Casimir bounds for a Heisenberg magnet on a graph of twelve sites and twelve bonds

Site i has spin sᵢ and spin vector Sᵢ (ħ = 1). Enclose the lowest eigenvalue E₀ of
  (a) H = S₁·S₂ + S₂·S₃ + S₃·S₄ + S₃·S₅ + S₄·S₆ + S₅·S₇ + S₅·S₈ + S₆·S₉ + S₈·S₉ + S₉·S₁₀ + S₁₀·S₁₁ + S₁₁·S₁₂, with all spins 1/2
  (b) H = 4S₁·S₂ + 5S₂·S₃ + S₃·S₄ + 4S₃·S₅ + 4S₄·S₆ + 5S₅·S₇ + 5S₅·S₈ + 4S₆·S₉ + 4S₈·S₉ + 5S₉·S₁₀ + 4S₁₀·S₁₁ + S₁₁·S₁₂, with all spins 1/2
  (c) H = S₁·S₂ + 2S₂·S₃ + 2S₃·S₄ + S₃·S₅ + S₄·S₆ + 2S₅·S₇ + 2S₅·S₈ + S₆·S₉ + S₈·S₉ + 4S₉·S₁₀ + 4S₁₀·S₁₁ + 4S₁₁·S₁₂, with all spins 1/2

Bounds are rounded outwards (lower ones down, upper ones up). Percentages come from the rounded numbers as printed.

(a) Giving each term its own lowest eigenvalue, E₀ ≥ −9. Larger blocks can do better, and the addition of angular momenta solves some of them.

If the spins of two groups of sites add up to p ≥ q, the scalar product of their spin vectors is at least −q(p + 1). Allowing stars (a site with some of its neighbours), write H as the sum of the left sides in
  S₂·(S₁ + S₃) ≥ −(1/2)·2 = −1
  S₄·(S₃ + S₆) ≥ −1
  S₅·(S₃ + S₇ + S₈) ≥ −(1/2)·(5/2) = −5/4
  S₉·(S₆ + S₈ + S₁₀) ≥ −5/4
  S₁₁·(S₁₀ + S₁₂) ≥ −1
So E₀ ≥ −11/2 = −5.5.

For an upper bound, take the state with
  S₁₀ + S₁₂ (spin 1) and S₁₁ coupled to spin 1/2 down, with scalar product −1 and ⟨S₁₀ᶻ⟩ = ⟨S₁₂ᶻ⟩ = −1/3, ⟨S₁₁ᶻ⟩ = 1/6
  S₂ and S₁ + S₃ (spin 1) coupled to spin 1/2 down, with scalar product −1 and ⟨S₁ᶻ⟩ = ⟨S₃ᶻ⟩ = −1/3, ⟨S₂ᶻ⟩ = 1/6
  S₆ and S₄ + S₉ (spin 1) coupled to spin 1/2 up, with scalar product −1 and ⟨S₄ᶻ⟩ = ⟨S₉ᶻ⟩ = 1/3, ⟨S₆ᶻ⟩ = −1/6
  S₇ + S₈ (spin 1) and S₅ coupled to spin 1/2 down, with scalar product −1 and ⟨S₅ᶻ⟩ = 1/6, ⟨S₇ᶻ⟩ = ⟨S₈ᶻ⟩ = −1/3
In a group of sites at its largest spin p, Sᵢ acts as sᵢ/p times the group's spin, and an inner bond gives sᵢsⱼ. The moments follow from a rule: if spins p and q are coupled to total spin S with Sᶻ = S, the first has the mean z component [S(S+1) + p(p+1) − q(q+1)]/(2S + 2). A bond between separate factors of the state gives ⟨Sᵢᶻ⟩⟨Sⱼᶻ⟩. This gives ⟨H⟩ = −1/2 − 1/2 + (−1/3)·(1/3) + (−1/3)·(1/6) − 1/2 − 1/2 − 1/2 − 1/2 + (−1/3)·(1/3) + (1/3)·(−1/3) − 1/2 − 1/2 = −79/18 ≤ −4.3888.

Hence −5.5 ≤ E₀ ≤ −4.3888, a gap of 25% of the trial energy's depth below the spectrum's mean (at 0). Numerically (uncertified) E₀ ≈ −5.1317, so the upper bound has 67% of the slack.

(b) Term by term, E₀ ≥ −69/2.

Allowing stars, write H as the sum of the left sides in
  4S₄·S₆ ≥ −4·(1/2)·(3/2) = −3
  2S₁₀·S₁₁ ≥ −2·(1/2)·(3/2) = −3/2
  4S₂·(S₁ + S₃) ≥ −4·(1/2)·2 = −4
  S₃·(S₂ + S₄ + S₅) ≥ −5/4
  2S₅·(S₇ + S₈) ≥ −2·(1/2)·2 = −2
  3S₅·(S₃ + S₇ + S₈) ≥ −3·(1/2)·(5/2) = −15/4
  4S₉·(S₆ + S₈ + S₁₀) ≥ −4·(1/2)·(5/2) = −5
  S₁₀·(S₉ + S₁₁) ≥ −1
  S₁₁·(S₁₀ + S₁₂) ≥ −1
The shared terms add up: 2 + 1 + 1 = 4 for S₁₀·S₁₁; 4 + 1 = 5 for S₂·S₃, S₉·S₁₀; 1 + 3 = 4 for S₃·S₅; 2 + 3 = 5 for S₅·S₇, S₅·S₈. So E₀ ≥ −45/2 = −22.5.

For an upper bound, take the state with
  S₁ + S₃ (spin 1) and S₂ coupled to spin 1/2 up, with scalar product −1 and ⟨S₁ᶻ⟩ = ⟨S₃ᶻ⟩ = 1/3, ⟨S₂ᶻ⟩ = −1/6
  S₇ + S₈ (spin 1) and S₅ coupled to spin 1/2 up, with scalar product −1 and ⟨S₅ᶻ⟩ = −1/6, ⟨S₇ᶻ⟩ = ⟨S₈ᶻ⟩ = 1/3
  S₉ + S₁₁ (spin 1) and S₁₀ coupled to spin 1/2 down, with scalar product −1 and ⟨S₉ᶻ⟩ = ⟨S₁₁ᶻ⟩ = −1/3, ⟨S₁₀ᶻ⟩ = 1/6
  the singlet S₄·S₆ = −3/4
  S₁₂ᶻ = 1/2
This gives ⟨H⟩ = 4·(−1/2) + 5·(−1/2) + 4·(1/3)·(−1/6) + 4·(−3/4) + 5·(−1/2) + 5·(−1/2) + 4·(1/3)·(−1/3) + 5·(−1/2) + 4·(−1/2) + (−1/3)·(1/2) = −107/6 ≤ −17.8333.

Hence −22.5 ≤ E₀ ≤ −17.8333, a gap of 26% of the trial energy's depth below the spectrum's mean (at 0). Numerically E₀ ≈ −19.9475, so the lower bound has 55% of the slack.

(c) Term by term, E₀ ≥ −75/4.

Allowing stars, write H as the sum of the left sides in
  3S₉·S₁₀ ≥ −3·(1/2)·(3/2) = −9/4
  S₂·(S₁ + S₃) ≥ −1
  S₃·(S₂ + S₄ + S₅) ≥ −5/4
  S₄·(S₃ + S₆) ≥ −1
  2S₅·(S₇ + S₈) ≥ −2
  S₉·(S₆ + S₈ + S₁₀) ≥ −5/4
  4S₁₁·(S₁₀ + S₁₂) ≥ −4
Here 3 + 1 = 4 for S₉·S₁₀; 1 + 1 = 2 for S₂·S₃, S₃·S₄. So E₀ ≥ −51/4 = −12.75.

For an upper bound, take the state with
  S₂ + S₄ (spin 1) and S₁ + S₃ + S₆ (spin 3/2) coupled to spin 1/2 up, with scalar product −5/2 and ⟨S₁ᶻ⟩ = ⟨S₃ᶻ⟩ = ⟨S₆ᶻ⟩ = 5/18, ⟨S₂ᶻ⟩ = ⟨S₄ᶻ⟩ = −1/6
  S₇ + S₈ (spin 1) and S₅ coupled to spin 1/2 up, with scalar product −1 and ⟨S₅ᶻ⟩ = −1/6, ⟨S₇ᶻ⟩ = ⟨S₈ᶻ⟩ = 1/3
  the singlets S₁₁·S₁₂ = S₉·S₁₀ = −3/4
This gives ⟨H⟩ = −5/12 + 2·(−5/12) + 2·(−5/12) + (5/18)·(−1/6) − 5/12 + 2·(−1/2) + 2·(−1/2) + 4·(−3/4) + 4·(−3/4) = −1139/108 ≤ −10.5462.

Hence −12.75 ≤ E₀ ≤ −10.5462, a gap of 21% of the trial energy's depth below the spectrum's mean (at 0). Numerically E₀ ≈ −11.4695, so the lower bound has 58% of the slack.